Building a superpotential for a Klapisch-type model potential, one function at a time

In the continuum in three dimensions, H = −½∇² + V(r) in atomic units, with V(r) = −(1 + 10e^(−4r) + 10r e^(−2r))/r. Bound the lowest level E with ℓ = 0 and with ℓ = 1 by factorizing H. Errors are relative to the binding energy.

Bounds are rounded outwards (lower ones down, upper ones up). Errors come from the printed numbers, unless stated otherwise.

For ℓ = 0 and any φ(r), let A = d/dr − 1/r + φ. On reduced radial functions H = ½A†A + L, where L = V + ½(φ′ + 2φ/r − φ²), so E ≥ inf L (Barta), as A†A ≥ 0. If the solution of Au = 0 has a finite norm and energy, it gives the upper bound ⟨L⟩. Maximizing inf L is a convex problem. Of 27 candidate terms, each step adds the one that does best and can be rounded and proved in interval arithmetic, with near ties going to the shorter formula. A few of the others, picked by rank, are compared with it, using unrounded and uncertified optima. The tables give each step's bounds, L at a few radii, and the time to round and prove the lower bound. Errors are measured from the middle of the node count's interval.

1. Alone, 1/(0.5 + r) leaves an error of 20%. Using e^(−2r) instead would make it 1.2 times as large, and using a constant instead would make it 3.2 times as large. With φ = 6.3/(0.5 + r), L = −1/r + 6.3/(r(0.5 + r)) − 22.995/(0.5 + r)² − 10e^(−2r) − 10e^(−4r)/r ≥ −44.5, tightest at r ≈ 0.086. Here u = r (0.5 + r)^(−6.3).
2. Adding a constant removes 99% of the error. That gain would be 97% as large with r e^(−2r), 89% with e^(−5r) and under 1% with 1/r. With φ = 1.28/(0.5 + r) + 8.486, L = 7.486/r − 36.006098 + 1.28/(r(0.5 + r)) − 10.86208/(0.5 + r) − 1.4592/(0.5 + r)² − 10e^(−2r) − 10e^(−4r)/r ≥ −37.201, tightest at r ≈ 0.081 and 0.61. Here u = r (0.5 + r)^(−1.28) exp(−8.486r).
3. Adding e^(−10r) removes 99% of the error. That gain would be 95% as large with r e^(−5r), 90% with r/(0.04 + r²) and under 1% with 1/r. With φ = 1.3566/(0.5 + r) + 8.38963 − 0.1028e^(−10r), L = 7.38963/r − 35.19294576845 + 1.3566/(r(0.5 + r)) − 11.381372058/(0.5 + r) − 1.59848178/(0.5 + r)² − 10e^(−2r) − 10e^(−4r)/r − 0.1028e^(−10r)/r + 1.376453964e^(−10r) + 0.13945848e^(−10r)/(0.5 + r) − 0.00528392e^(−20r) ≥ −37.1023, tightest at r ≈ 0.076 and 0.23.

A validated node count gives −37.1012616 < E < −37.1012615.
step | lower | error | upper | error | L(0.02) | L(0.063) | L(0.13) | L(0.23) | L(0.5) | time
1 | −44.5 | 20% | −36.0 | 3.0% | −0.4 | −43.0 | −42.1 | −33.6 | −18.8 | 10 ms
2 | −37.201 | 0.27% | −37.101206 | 0.00015% | −36.08 | −37.178 | −37.153 | −37.092 | −37.181 | 40 ms
3 | −37.1023 | 0.0028% | −37.10126088 | 1.8×10⁻⁶% | −37.0993 | −37.1022 | −37.1019 | −37.1023 | −37.0570 | 0.1 s

Refitting without one term multiplies the final unrounded error by 5700 (1/(0.5 + r)), 2700 (a constant) and 98 (e^(−10r)). At step 2 the dual optimum (uncertified), the lowest-energy distribution that these terms can't rule out, puts probabilities 0.805 and 0.195 at r ≈ 0.0794 and 0.618. Its ⟨r⟩ ≈ 0.184 and ⟨V⟩ ≈ −92.0 compare with the true 0.145 and −92.2.

For ℓ = 1, L = V + ½(φ′ + 4φ/r − φ²).

1. Alone, 1/(1 + r) leaves an error of 20%. Using e^(−r) instead would make it 3.0 times as large, and using 1/√r instead would make it 3.7 times as large. With φ = 5.5/(1 + r), L = −1/r + 11/(r(1 + r)) − 17.875/(1 + r)² − 10e^(−2r) − 10e^(−4r)/r ≥ −1.72, tightest at r ≈ 0.63. Here u = r² (1 + r)^(−11/2).
2. Adding r e^(−4r²) removes 50% of the error. That gain would be 68% as large with r e^(−5r). With φ = 5.7/(1 + r) − r e^(−4r²), L = −1/r + 11.4/(r(1 + r)) − 19.095/(1 + r)² − 10e^(−2r) − 10e^(−4r)/r − 2.5e^(−4r²) + 4r²e^(−4r²) + 5.7r e^(−4r²)/(1 + r) − 0.5r²e^(−8r²) ≥ −1.58, tightest at r ≈ 0.38 and 0.85. Here u = r² (1 + r)^(−5.7) exp(−0.125e^(−4r²)).
3. Adding e^(−r) removes 42% of the error. That gain would be 96% as large with r/√(4 + r²). With φ = 6.7/(1 + r) − 0.74r e^(−4r²) − 1.2e^(−r), L = −1/r + 13.4/(r(1 + r)) − 25.795/(1 + r)² − 2.4e^(−r)/r + 0.6e^(−r) + 8.04e^(−r)/(1 + r) − 10.72e^(−2r) − 10e^(−4r)/r − 1.85e^(−4r²) + 2.96r²e^(−4r²) + 4.958r e^(−4r²)/(1 + r) − 0.888r e^(−r(1 + 4r)) − 0.2738r²e^(−8r²) ≥ −1.52, tightest at r ≈ 0.28 and 0.91.

A validated node count gives −1.4381 < E < −1.4380.
step | lower | error | upper | error | L(0.1) | L(0.4) | L(0.73) | L(1.2) | L(2) | time
1 | −1.72 | 20% | −1.382 | 3.9% | 0.01 | −1.52 | −1.69 | −1.34 | −0.84 | 20 ms
2 | −1.58 | 9.9% | −1.402 | 2.5% | 0.77 | −1.57 | −1.55 | −1.42 | −0.91 | 30 ms
3 | −1.52 | 5.7% | −1.425 | 0.91% | −1.264 | −1.483 | −1.485 | −1.434 | −1.049 | 50 ms

At step 2 the dual optimum (uncertified), the lowest-energy distribution that these terms can't rule out, puts probabilities 0.446 and 0.554 at r ≈ 0.388 and 0.846. Its ⟨r⟩ ≈ 0.642 and ⟨V⟩ ≈ −7.53 compare with the true 0.811 and −7.06.

These factorizations alone put the excitation energy between 35.581 and 35.678.